Weighted cluster bounds for the Hubbard model on the ladder with unequal legs at n = 2/3

Spin-½ electrons move on an infinite one-dimensional lattice with sites A and B in each cell. Each cell's bonds, with the far end's cell offset in brackets, are of three types:
  α (one leg): A–A(1), with t = 1
  β (the other leg): B–B(1), with t = 0.8
  γ (rungs): A–B, with t = 0.25
Each site has three bonds.

  H = −Σ_bonds t T_ij + Σ_sites U d_i,

with T_ij = Σ_σ (c†_iσ c_jσ + h.c.), n_i = n_i↑ + n_i↓ and d_i = n_i↑ n_i↓. Here U = 2. There are n = 2/3 electrons per site, or 4/3 per cell, and e is the ground-state energy per site. How well do clusters of 2 to 8 sites, and stars, bound e from below?

Bounds are rounded outwards (lower ones down, upper ones up), and levels are rounded down unless marked “about”. Unless stated otherwise, gaps and percentages come from the printed numbers.

Single bonds. Sharing each site's terms equally among its bonds writes H − μ Σ n_i, with μ = −1, as a sum of two-site operators h.
  α, 1 per cell (1 = A, 2 = A): h = −T_12 + (2/3)(d_1 + d_2) + (1/3)(n_1 + n_2). With N = 0 to 4 electrons the lowest levels are 0, −2/3, 1 − (1/3)√37 ≥ −1.0276, 2/3 and 8/3.
  β, 1 per cell (1 = B, 2 = B): h = −0.8 T_12 + (2/3)(d_1 + d_2) + (1/3)(n_1 + n_2). The levels are 0, −7/15, 1 − (1/15)√601 ≥ −0.6344, 13/15 and 8/3.
  γ, 1 per cell (1 = A, 2 = B): h = −0.25 T_12 + (2/3)(d_1 + d_2) + (1/3)(n_1 + n_2). The levels are 0, 1/12, 1 − (1/6)√13 ≥ 0.3990, 17/12 and 8/3.
A cell has ⟨Σ n_i⟩ = 4/3, so e ≥ [−1.0276 − 0.6344 + 0 − 1 × 4/3]/2 ≥ −1.4977.

Stars. Give each site its own terms and half of each of its bonds. Its neighbours then enter through a single orbital 2, with hopping ½√(Σt²).
  A: Σt² = 2 × 1² + 0.25², so h = −√0.515625 T_12 + 2 d_1, with lowest levels 0, −0.125√33 ≥ −0.7181, −1.1900, 1 − 0.125√97 ≥ −0.2312 and 2 for N = 0 to 4.
  B: Σt² = 2 × 0.8² + 0.25², so h = −√0.335625 T_12 + 2 d_1, with lowest levels 0, −0.025√537 ≥ −0.5794, −0.9414, 1 − 0.025√2137 ≥ −0.1557 and 2 for N = 0 to 4.
So e ≥ [−1.1900 − 0.9414]/2 = −1.0657.

Upper bounds come from trial states. Uncorrelated sites, filled at random so as to minimize just the on-site terms, have energy 0. A Hartree–Fock state in a tripled cell (local spins up to 0.11, hardly any net spin) gives e ≤ −0.7850. Matrix-product states of bond dimension 16, 40 and 100 give e ≤ −0.7796, −0.8149 and −0.8277. A gap is the distance from a lower bound to −0.8277, relative to the energy 0.8277 gained over the uncorrelated sites.

Anderson's clusters. Averaging a ground state over the lattice's symmetries keeps its energy and gives equivalent terms equal means. So if a cluster operator h has the same total coefficient, for each type of term, as one cell of H − μ Σ n_i, then 2e − (4/3)μ = ⟨h⟩, which is at least the lowest level λ of h over all sectors of particle number and Sᶻ. Each bound has its own best μ, and a cluster's means refer to a mixture of the lowest states of h with the right density. Several clusters (I, II, …) may share h, and then their λ add. In equal sharing, each of them counts once for every symmetric copy that it has per cell. The table gives the lower bound on e when each total is shared equally, and when the shares are optimized. Sites are named by position, so B1 is site B of cell 1.
row | sites | shape | bonds | largest sector | equal weights | optimized | gap | seconds
(a) | A0 B0 A1; B0 B1 B2 | path; path | 1α 1γ; 2β | 9 | −1.2994 | −1.1895 | 44% | <0.1
(b) | A0 B0 A1 B1 | 4-ring | 1α 1β 2γ | 36 | −1.1286 | −1.1286 | 36% | <0.1
(c) | A0 B0 A1 B1 A2 | 4-ring, one dangling site | 2α 1β 2γ | 100 | −1.0868 | −1.0585 | 28% | 0.1
(d) | A0 B0 A1 B1 A2 B2 | two 4-rings | 2α 2β 3γ | 400 | −1.0756 | −1.0264 | 24% | 0.2
(e) | A0 B0 A1 B1 A2 B2 A3 | two 4-rings, one dangling site | 3α 2β 3γ | 1225 | −0.9957 | −0.9595 | 16% | 1
(f) | A0 B0 A1 B1 A2 B2 A3 B3 | three 4-rings | 3α 3β 4γ | 4900 | −0.9559 | −0.9158 | 11% | 7

Number the sites as listed, from 1. Row (a) has bonds α 13, γ 12 in I and β 12 23 in II. Its optimized weights, at μ = −0.99, round to
  h on I = −T_13 − 0.25 T_12 + 1.21 d_1 + 0.79 d_3 − 0.01 d_2 + 0.56 n_1 + 0.43 n_3 − 0.06 n_2.
  h on II = −0.8(T_12 + T_23)/2 + 0.75(d_1 + d_3)/2 + 1.26 d_2 + 0.6(n_1 + n_3)/2 + 0.45 n_2.
With 0, 1, 2, … electrons the lowest levels are about 0.00, −0.57, −0.862, −0.836, −0.75, 1.30, 3.85 on I; 0.00, −0.196, −0.197, 0.22, 0.84, 2.15, 4.11 on II. The proved minima give e ≥ [−0.8624 − 0.1966 − 0.99 × 4/3]/2 = −1.1895.

Row (c) has bonds α 13 35, β 24, γ 12 34. Its optimized weights, at μ = −0.69, round to
  h = −0.36 T_13 − 0.64 T_35 − 0.8 T_24 − 0.09 T_12 − 0.16 T_34 + 0.2 d_1 + 1.25 d_3 + 0.55 d_5 + 0.98 d_2 + 1.02 d_4 + 0.05 n_1 + 0.41 n_3 + 0.23 n_5 + 0.35 n_2 + 0.34 n_4.
The levels are about 0.00, −0.56, −1.01, −1.196, −1.198, −0.99, −0.65, 0.79, 2.47, 4.54, 6.76. The proved minimum gives e ≥ [−1.1982 − 0.69 × 4/3]/2 = −1.0591. A separate certificate, not shown, has less rounded coefficients, and its own minimum over all particle numbers gives −1.0585.

Row (d) has bonds α 13 35, β 24 46, γ 12 34 56. Its optimized weights, at μ = −0.08, round to
  h = −(T_13 + T_35)/2 − 0.8(T_24 + T_46)/2 − 0.16(T_12 + T_56)/2 − 0.09 T_34 + 0.72(d_1 + d_5)/2 + 1.28 d_3 + 0.73(d_2 + d_6)/2 + 1.27 d_4 − 0.1(n_1 + n_5)/2 + 0.18 n_3 − 0.04(n_2 + n_6)/2 + 0.12 n_4.
The levels are about 0.00, −0.69, −1.28, −1.66, −1.946, −1.943, −1.87, −1.59, −1.24, −0.29, 0.84, 2.48, 4.32. The proved minimum gives e ≥ [−1.9462 − 0.08 × 4/3]/2 ≥ −1.0265. Keeping more decimals of the minimum gives −1.0264.

Row (e) has bonds α 13 35 57, β 24 46, γ 12 34 56. In its certificate, at μ = −0.46, h is the sum over rows of the coefficient times the average of the operators.
operators | equal share | mean at equal shares (uncertified) | optimized coefficient, rounded
T_ij on α bonds, total −1:
  T_13 | 1/3 | 1.14 | −0.3
  T_35 | 1/3 | 1.19 | −0.43
  T_57 | 1/3 | 1.21 | −0.27
T_ij on β bonds, total −0.8:
  T_24 | 1/2 | 1.35 | −0.39
  T_46 | 1/2 | 1.33 | −0.41
T_ij on γ bonds, total −0.25:
  T_12 | 1/3 | 0.17 | −0.06
  T_34 | 1/3 | 0.09 | −0.1
  T_56 | 1/3 | 0.07 | −0.09
d_i on A, total 2:
  d_1 | 1/4 | 0.03 | 0.17
  d_3 | 1/4 | 0.10 | 0.85
  d_5 | 1/4 | 0.11 | 0.81
  d_7 | 1/4 | 0.04 | 0.17
d_i on B, total 2:
  d_2 | 1/3 | 0.04 | 0.37
  d_4 | 1/3 | 0.14 | 1.24
  d_6 | 1/3 | 0.04 | 0.39
n_i on A, total 0.46:
  n_1 | 1/4 | 0.57 | 0.07
  n_3 | 1/4 | 0.74 | 0.16
  n_5 | 1/4 | 0.77 | 0.16
  n_7 | 1/4 | 0.58 | 0.07
n_i on B, total 0.46:
  n_2 | 1/3 | 0.58 | 0.1
  n_4 | 1/3 | 0.86 | 0.25
  n_6 | 1/3 | 0.57 | 0.11
The levels are about 0.00, −0.50, −0.92, −1.15, −1.305, −1.306, −1.25, −1.02, −0.68, −0.21, 0.29, 1.35, 2.55, 4.07, 5.84. The proved minimum gives e ≥ [−1.3061 − 0.46 × 4/3]/2 ≥ −0.9598. A separate certificate with less rounded coefficients gives −0.9595. Equal weights let ⟨n_4⟩ exceed ⟨n_6⟩ by 0.29, and the optimum brings both to about 0.67.

Reweighting (e) gains 0.0362, or 22% of its gap at equal weights. By the unrounded bounds of separate runs, reweighting only d_i gives 80% of that gain, only n_i gives 61% and only T_ij gives 2%. Reweighting all but d_i gives 67%, all but n_i gives 93% and all but T_ij gives 86%.

The gap 0.1318 of (e) splits among the terms of H by the difference of their uncertified means:
term | coefficient per site | mean in the bound | in the best trial state | part of the gap
T_ij on α bonds | −0.5 | 1.1375 | 1.0613 | 0.038
T_ij on β bonds | −0.4 | 1.2681 | 1.0004 | 0.107
T_ij on γ bonds | −0.125 | 0.1117 | 0.1992 | −0.011
d_i on A | 1 | 0.0668 | 0.0735 | 0.007
d_i on B | 1 | 0.0637 | 0.0545 | −0.009

Result: −0.9158 ≤ e ≤ −0.8277, a gap of 11%. The lower bound comes from row (f), by a separate certificate that is not shown. The best mean-field energy found, −0.7850, is too high by 0.0427 to 0.1308.